Two qubits, and two modes with anisotropic and transverse coupling

With Pauli matrices X, Y, Z and untruncated oscillators a and b, in units of a's quantum,
H = 0.5(Z₁ + Z₂) + a†a + 2b†b + [(0.6(X₁ − X₂) + 0.3i(Y₁ − Y₂))a† + h.c.] + 0.6X₂(b + b†).
Bound the ground energy E from below, by sums of squares and by constraints on the ground state's moments.

Bounds are rounded outwards (lower ones down, upper ones up). Gaps and percentages come from the printed numbers, unless stated otherwise.

H is real and commutes with Z₁Z₂(−1)^(a†a + b†b). A Ritz state with up to 12 quanta gives E ≤ −2.04790526, which is S ≈ 1.05 below the uncoupled level at −1.000. Dropping the squares A†A with A = 0.6(X₁ − X₂) + 0.3i(Y₁ − Y₂) + a and 2A†A with A = 0.3X₂ + b leaves −1.08 + 0.86(Z₁ + Z₂) + 0.72X₁X₂ + 0.18Y₁Y₂, so E ≥ −2.8828, a gap of 0.80 S.

Any other squares A†A may be dropped too, if what remains acts on the qubits alone. Letting A combine a, a†, b, b† and qubit operators of the same symmetry gives −2.1905, closing 83% of that gap. Further terms in A, the best pair first, with the runners-up in brackets:
Z₂a and Z₂a†: −2.1002, 94% closed (in their place, the pair with Z₁a would reach about −2.1062 and that with X₁X₂a −2.1520).
iX₁Y₂a and iX₁Y₂a†: −2.0747, 97% closed (in their place, the pair with X₁X₂a would reach about −2.0807 and that with Z₁a −2.0898).
Z₁Z₂a and Z₁Z₂a†: −2.0606, 98% closed (in their place, the pair with Y₁Y₂a would reach about −2.0612 and that with Z₁a −2.0616).
X₁X₂b and X₁X₂b†: −2.0576, 99% closed (in their place, the pair with Z₂b would reach about −2.0580 and that with Z₁Z₂b −2.0595).
Y₁Y₂a and Y₁Y₂a†: −2.0541, 99% closed (in their place, the pair with X₁X₂a would reach about −2.0550 and that with iY₁X₂b −2.0561).

Pruned and rounded, such a certificate is H = R + Σ Qᵢⱼvᵢ†vⱼ, with Q positive semidefinite and given by its lower triangle:
v = (iY₁, X₂, iY₂, X₁Z₂, Z₁X₂, a, a†, b, Z₂a, Z₂a†),
Q = [0.294; 0.243, 0.718; −0.203, −0.331, 0.283; 0.206, 0.174, −0.278, 0.437; 0.278, 0.25, −0.206, 0.203, 0.268; 0.157, −0.048, −0.01, 0.082, 0.139, 0.185; −0.143, −0.174, 0.117, −0.082, −0.139, −0.049, 0.082; 0, 0.6, 0, 0, 0, 0, 0, 2; 0.136, 0.028, −0.238, 0.497, 0.135, 0.081, −0.026, 0, 0.644; 0.136, 0.201, −0.14, 0.103, 0.135, 0.026, −0.081, 0, 0.049, 0.089].
Expanding reproduces H's terms with oscillators, for example:
X₁a: 0.497 + 0.103 = 0.6
iY₁a: −0.157 − 0.143 = −0.3
X₂a: −0.048 − 0.174 − 0.238 − 0.14 = −0.6
iY₂a: −0.028 + 0.201 + 0.01 + 0.117 = 0.3
X₂b: 0.6
a†a: 0.185 + 0.082 + 0.644 + 0.089 = 1
b†b: 2
X₁Z₂a: 0.082 − 0.082 = 0
iY₁Z₂a: −0.136 + 0.136 = 0
Z₁X₂a: 0.139 − 0.139 = 0
What remains is R = −2.171, so E ≥ −2.171. This short version closes 85% of the first gap.

Allowing every A that is linear in the oscillators is the same as minimizing ⟨H⟩ over moments of degree 2 with all ⟨A†A⟩ ≥ 0, and gives −2.0521. An eigenstate also has ⟨[H, O]⟩ = 0, which that optimum violates. Of the most violated cases, these four gain most, with shares from unrounded bounds:
[H, X₁a] = −0.6 + 0.3Z₁ + 0.6X₁X₂ + 0.3iX₁Y₂ − X₁a + iY₁a − 0.6(Z₁a² − Z₁a†a) has the mean 0.031. Imposed alone, it closes 11% of what is left.
[H, X₂a] = 0.6 − 0.3Z₂ − 0.6X₁X₂ − 0.3iY₁X₂ − X₂a + iY₂a + 0.6(Z₂a² − Z₂a†a) has the mean −0.022. Imposed alone, it closes 6.0% of what is left.
[H, X₁Z₂a] = −0.6Z₂ + 0.3(X₁X₂ + Z₁Z₂) + 0.6iX₁Y₂ − X₁Z₂a + iY₁Z₂a − 0.6(X₁X₂a² − X₁X₂a†a + Z₁Z₂a² − Z₁Z₂a†a) + 1.2i(X₁Y₂a² + X₁Y₂a†a − X₁Y₂ab − X₁Y₂b†a) has the mean 0.021. Imposed alone, it closes 2.3% of what is left.
[H, iY₁a] = 0.3 − 0.6Z₁ + 0.6iY₁X₂ − 0.3Y₁Y₂ + X₁a − iY₁a − 1.2(Z₁a² + Z₁a†a) has the mean 0.022. Imposed alone, it closes under 1% of what is left.
A ground state has ⟨O†[H, O]⟩ ≥ 0 as well, since O cannot lower its energy. The cases that limit the fourth moments are
O = a²: ⟨1.2(X₁a†²a − X₂a†²a) + 0.6i(Y₁a†²a − Y₂a†²a) + 2a†²a²⟩ ≤ 0.
O = ab: ⟨0.6(X₂a†b†a + X₁a†b†b − X₂a†b†b) + 0.3i(Y₁a†b†b − Y₂a†b†b) + 3a†b†ab⟩ ≤ 0.
O = b²: ⟨1.2X₂b†²b + 4b†²b²⟩ ≤ 0.

In the table O runs over the products whose commutator fits the degree, and ⟨Oᵢ†[H, Oⱼ]⟩ is a positive matrix.
constraints | moments | lower bound | gap/S | time
degree 2: squares | 65 | −2.0521 | 0.0040 | 20 ms
and [H, O] | 65 | −2.0497 | 0.0017 | 20 ms
and O†[H, O] | 65 | −2.0497 | 0.0017 | 40 ms
degree 4: squares alone | 291 | −2.0521 | 0.0040 | 0.3 s
and O†[H, O] for O = a², ab, b² | 291 | −2.04833 | 4.0e-4 | 0.2 s
and [H, O] | 291 | −2.04808 | 1.7e-4 | 0.3 s
and O†[H, O] | 291 | −2.04790528* | 1.9e-8 | 0.8 s
*Proved, but the solver was too inaccurate to tell whether these constraints give more.
Squares of degree 4 alone gain nothing, as their quartic terms cannot cancel. The solver's residuals are bounded with the ground state's ‖aᵏψ‖ ≤ 1.8ᵏ and ‖bᵏψ‖ ≤ 0.3ᵏ, which follow from taking those powers for O. Maximizing ⟨H⟩ under the last row's constraints gives E ≤ −2.047895 with no trial state.

With ⟨H⟩ held below the Ritz bound, the sixth row encloses these moments of the equal mixture of ground states:
moment | first row's optimum (uncertified) | proved
⟨Z₁⟩ | −0.533 | [−0.540, −0.538]
⟨Z₂⟩ | −0.491 | [−0.493, −0.491]
⟨X₁a⟩ | −0.779 | [−0.770, −0.767]
⟨iY₁a⟩ | 0.230 | [0.2298, 0.2307]
⟨X₂a⟩ | 0.784 | [0.777, 0.781]
⟨iY₂a⟩ | −0.217 | [−0.2131, −0.2120]
⟨X₂b⟩ | −0.236 | [−0.2356, −0.2352]
⟨a²⟩ | 0.803 | [0.793, 0.798]
⟨a†a⟩ | 0.769 | [0.753, 0.758]